The spin of six strongly repelling electrons on a seven-site cluster with 17 bonds

The seven sites have one orbital each, and the 17 bonds are 1–2–…–7, 1–3, 1–4, 1–6, 1–7, 2–4, 2–6, 2–7, 3–6, 3–7, 4–7 and 5–7. The Hamiltonian is H = −t Σ hᵢⱼ + U Σ nᵢ↑nᵢ↓, where hᵢⱼ = Σσ (c†ᵢσ cⱼσ + h.c.) hops along a bond. Here t = −1, so energies are in units of |t|.

This finite Hubbard model holds six electrons, and E(S) is its lowest energy with total spin S. Which spin does the ground state have at large U, and from which U on can that be proved?

Each U that suffices for the proof is rounded up, as are bounds marked ≤, and any U up to which a trial state wins is rounded down. Ratios and percentages come from the printed numbers.

The one-electron levels are −2.29735, −1.24769, −1 (twice), 0, 0.55986 and 4.98518. The fully polarized state fills the lowest six, for an energy of −4.9852 at any U. There is one hole, and the product of the matrix elements −t is positive around every loop, so Nagaoka's theorem puts that state among the lowest at U = ∞. Let T be the hopping, P project on states with no doubly occupied site, and Q = 1 − P. At U = ∞ only PTP is left.

S | multiplets in P | in Q | lowest of T | lowest of PTP
0 | 35 | 455 | −9.0901 | −3.3575
1 | 63 | 525 | −9.0901 | −4.2499
2 | 35 | 105 | −7.8424 | −4.7787
3 | 7 | 0 | −4.9852 | −4.9852

The septet wins at U = ∞, and since that state feels no repulsion, its energy E* ≈ −4.9852 is an upper bound at every U. For another spin, let γ be the height of PTP above E*, and κ the depth of T below E*, so that Q(H − E*)Q ≥ U − κ. With B = QTP, the Schur complement shows that this spin lies above E* once U > κ + ‖B(PTP − E*)⁻¹B†‖, and more crudely once U > κ + ‖B‖²/γ. For S = 2 the crude value is about 2.8572 + 20.00/0.2065. Keeping all of QHQ gives the exact U at which the spin passes E*. Each value is rounded up and verified (0.3 s in all), and covers every larger U.

S | κ | γ | ‖B‖² | U that suffices: crude | with the resolvent | with all of QHQ
0 | 4.1049 | 1.6277 | 30.22 | 22.7 | 14.4 | 7.73
1 | 4.1049 | 0.7353 | 28.00 | 42.2 | 17.5 | 11.9
2 | 2.8572 | 0.2065 | 20.00 | 99.8 | 31.2 | 26.9

So the ground state is a septet for every U ≥ 26.9. The crude test asks for 3.7 times that, and the resolvent for 1.16 times. Trial states show where full polarization fails. Moving the top electron to the lowest orbital with its spin reversed gains 2.8572, and costs U times the double occupancy Σ⟨nᵢ↑⟩⟨nᵢ↓⟩ = 3×0.7458×0.0708 + 2×0.8449×0.2631 + 0.3042×0.2477 + 0.7686×0.0138 ≈ 0.689. A Gutzwiller factor g on the doubly occupied amplitudes trades one for the other.

g | ⟨T⟩ − E* ≤ | double occupancy ≤ | beats E* for U <
1 | −2.8572 | 0.68888 | 4.14
0.7 | −2.6770 | 0.52037 | 5.14
0.5 | −2.1856 | 0.35631 | 6.13
0.3 | −1.1521 | 0.16617 | 6.93
0.2 | −0.4037 | 0.08136 | 4.96
0.1 | 0.4498 | 0.02167 | never

The best state with one reversed spin beats E* up to U = 26.8. The threshold for full polarization therefore lies between 26.8 and 26.9. The table's best Gutzwiller state gets to 26% of the latter. Uncertified values of E(S) − E*, for the spins that depend on U, are:

U | S = 0 | S = 1 | S = 2
1 | −2.882 | −3.093 | −2.222
2 | −2.003 | −2.270 | −1.707
5 | −0.590 | −0.877 | −0.824
10 | 0.324 | −0.129 | −0.338
20 | 0.993 | 0.289 | −0.070
50 | 1.378 | 0.553 | 0.095
100 | 1.502 | 0.644 | 0.151

Other electron numbers N < 7 go the same way.

N | E* | other S | κ | γ | ‖B‖² | U with the resolvent | with all of QHQ
2 | −3.7225 (S = 0) | 1 | −0.1775 | 0.1775 | 0.00 | 0 | 0
3 | −4.5989 (S = 1/2) | 3/2 | −0.0539 | 0.0539 | 0.00 | 0 | 0
4 | −5.5450 (S = 2) | 0 | 1.5451 | 0.2235 | 27.34 | 23.8 | 18.9
4 | the same | 1 | 1.2974 | 0.0838 | 23.63 | 49.3 | 44.7
5 | −5.8616 (S = 3/2) | 1/2 | 2.2285 | 0.2669 | 28.40 | 29.3 | 24.2
5 | the same | 5/2 | −0.3166 | 0.3166 | 0.00 | 0 | 0